Li²⁺ in a spherical cavity: hypervirial bounds

In atomic units, H = −½∇² − 3/r acts in the 3D continuum region r < 5, with ψ = 0 at r = 5. Use moments of the density to locate E, the second level with ℓ = 3, and its force on the wall at r = R = 5, meaning −∂E/∂R at fixed potential. Levels are counted within that sector.

Bounds, including intermediate ones, are rounded outwards (lower ones down, upper ones up). Gaps come from the printed numbers.

With r = 5x and e = 50E, u = r × (radial function) obeys −u″ + Qu = eu, where Q = 12/x² − 30/x. Let ∫u² dx = 1 and w = u′(1)². For g(0) = 0, the commutator with g∂ + ∂g gives ⟨Dg⟩ = g(1)w, where Dg = ½g‴ + 2(e − Q)g′ − Q′g. So
  g = x: w = 2e + 30⟨1/x⟩
  g = x²: w = 4e⟨x⟩ − 24⟨1/x⟩ + 90
  g = x³: w = 6e⟨x²⟩ − 45 + 150⟨x⟩
  g = x⁴: w = 8e⟨x³⟩ − 60⟨x⟩ + 210⟨x²⟩
  g = x⁵: w = 10e⟨x⁴⟩ − 66⟨x²⟩ + 270⟨x³⟩
  g = x⁶: w = 12e⟨x⁵⟩ − 60⟨x³⟩ + 330⟨x⁴⟩
  g = x⁷: w = 14e⟨x⁶⟩ − 39⟨x⁴⟩ + 390⟨x⁵⟩
  g = x⁸: w = 16e⟨x⁷⟩ + 450⟨x⁶⟩
If Dg > 0 inside and g(1) ≤ 0, the two sides have opposite signs, so no level has that e. Dg is linear in e, so checking two energies excludes all between. The windows below are placed knowing the levels, from local-energy bounds.

g = x − 18x² + 136x³ − 532x⁴ + 1119x⁵ − 1271x⁶ + 734x⁷ − 169x⁸ has g(1) = 0 and
  x·Dg = e(2x − 72x² + 816x³ − 4256x⁴ + 11190x⁵ − 15252x⁶ + 10276x⁷ − 2704x⁸) + 462 − 7740x + 52320x² − 185574x³ + 378390x⁴ − 448056x⁵ + 286260x⁶ − 76050x⁷.
At e = 14 that is 462 − 7712x + 51312x² − 174150x³ + 318806x⁴ − 291396x⁵ + 72732x⁶ + 67814x⁷ − 37856x⁸, which stays above 0.83 on 0 < x < 1, coming closest near x = 0.21.
At e = 24 that is 462 − 7692x + 50592x² − 165990x³ + 276246x⁴ − 179496x⁵ − 79788x⁶ + 170574x⁷ − 64896x⁸, which stays above 0.41 on 0 < x < 1, coming closest near x = 0.22.
This excludes 14 ≤ e ≤ 24.

g = 5x − 78x² + 508x³ − 1636x⁴ + 2369x⁵ − 4797x⁷ + 6574x⁸ − 3764x⁹ + 819x¹⁰ has g(1) = 0 and
  x·Dg = e(10x − 312x² + 3048x³ − 13088x⁴ + 23690x⁵ − 67158x⁷ + 105184x⁸ − 67752x⁹ + 16380x¹⁰) + 2022 − 29880x + 174360x² − 499914x³ + 639630x⁴ + 187083x⁵ − 1870830x⁶ + 2732460x⁷ − 1801704x⁸ + 466830x⁹.
At e = 29 that is 2022 − 29590x + 165312x² − 411522x³ + 260078x⁴ + 874093x⁵ − 1870830x⁶ + 784878x⁷ + 1248632x⁸ − 1497978x⁹ + 475020x¹⁰, which stays above 0.56 on 0 < x < 1, coming closest near x = 0.69.
At e = 36 that is 2022 − 29520x + 163128x² − 390186x³ + 168462x⁴ + 1039923x⁵ − 1870830x⁶ + 314772x⁷ + 1984920x⁸ − 1972242x⁹ + 589680x¹⁰, which stays above 0.16 on 0 < x < 1, coming closest near x = 0.75.
This excludes 29 ≤ e ≤ 36.

Local-energy bounds show that the second level is the only one between e = 36 and 87, with the next Δ ≈ 71.9 higher. For each degree of g, linear programs extend chains of excluded windows inwards from those two values until the steps become small, each aimed part of the way to the known level and checked exactly. On what is left, any g with g(1) = 1 puts w between the extremes of Dg.
degree | new windows | e ≥ | e ≤ | gap/Δ | w ≥ | w ≤ | seconds
4 | 0 | 36 | 87 | 0.71 | – | – | 0.05
6 | 0 | 36 | 87 | 0.71 | – | – | 0.07
8 | 0 | 36 | 87 | 0.71 | – | – | 0.09
10 | 4 | 43 | 87 | 0.61 | – | – | 0.2
12 | 12 | 49.1 | 55.0 | 0.082 | 157 | 170 | 0.5
14 | 11 | 50.54 | 51.21 | 0.0093 | 160.6 | 162.1 | 0.7
16 | 12 | 50.832 | 50.893 | 8.5e-4 | 161.30 | 161.44 | 0.9
The best of these give 1.0166 ≤ E ≤ 1.0179, and the force w/(2R³) = w/250 lies between 0.64520 and 0.64576.

The eigenfunction has e ≈ 50.9, ⟨1/x⟩ ≈ 1.988, ⟨x⟩ ≈ 0.5853 and ⟨x²⟩ ≈ 0.3885 (uncertified), so the first relation reads w ≈ 101.8 + 59.6 ≈ 161.